Ground state of 9 particles with the inverse-cube repulsion 1/r³ in a 3D harmonic trap

9 identical classical particles move in 3 dimensions, each with the energy U = ρ²/2 at distance ρ from the centre. Each of the 36 pairs adds v = 1/r³, with r the straight-line distance. Enclose the lowest energy E₀ over all configurations.

Bounds are rounded outwards (lower ones down, upper ones up). Gaps come from the printed bounds, and shares of the gap are rounded so that they add up.

The tangent in r² at r = 1.94 gives v ≥ 0.3424 − 0.054587r² (rounded outwards). As Σ_pairs r² ≤ 9 Σρ², each particle is left with U − 0.491283ρ² ≥ 0, and E₀ ≥ 12.32.

The best of 600 numerical descents (point group D3h), with its particles grouped by ρ, and with distances and energies from the unrounded positions:
particles | ρ | nearest r | ΣU | Σv within
9 | 1.35 to 1.42 | 1.577 | 8.5485 | 5.6990
The total, verified and rounded up, gives E₀ ≤ 14.248.

Let K(x, x′) = Σ_m K_m(ρ, ρ′) P_m(cos γ), with Legendre polynomials of the angle γ at the centre. If each K_m is a positive semidefinite form in a few functions of ρ, then Σ_ij K, with i = j included, is a sum of squares. Subtracting it and sharing the one-body terms among the pairs gives E₀ ≥ 36 min [v − 2K(x, x′) + W(x) + W(x′)] with W = [U − K(x, x)]/8. With functions adapted to the trial configuration above, a semidefinite program picks K at sampled positions, and the minimum is then bounded rigorously on small cells, and far out by the growth of U. Its dual, the relaxed optimum, is a pair distribution that no configuration need have. The table gives its (uncertified) particle count and mean ρ. Gaps are relative to 9a|v′(a)| = 6.85, with a = 1.58 the median nearest distance.
functions for m = 0, 1, … | relaxed optimum | lower bound | gap | seconds
3 1 | 9 at 1.29 | 12.45 | 26% | 6.9
3 1 1 1 | 9 at 1.27 | 13.23 | 15% | 7.4
4 2 2 1 1 1 | 9 at 1.38 | 14.168 | 1.2% | 8.4
5 3 2 2 2 1 1 | 9 at 1.37 | 14.168 | 1.2% | 7.7
5 4 3 3 2 2 1 1 1 0 1 | 9 at 1.38 | 14.199 | 0.72% | 9.8

A harmonic costs nothing on a thin shell where its own sum vanishes. On the trial's largest row, the unrounded angles give Σ_ij P_m(cos γ) = 0, 0.01, 0.42, 1.8, 29.85, 9.39, 0.09, 7.92, 3.9, 18.26 for m = 1 to 10. Of the best kernel's gap of 0.049 (with shares from unrounded values), 35% is the trial's Σ_ij K, led by m = 3 (35%). Passing from sampled positions to whole cells loses 2%, and the rest is pairs above the minimum.

In all, 14.199 ≤ E₀ ≤ 14.248, a gap of 0.72% against the tangent's 28%.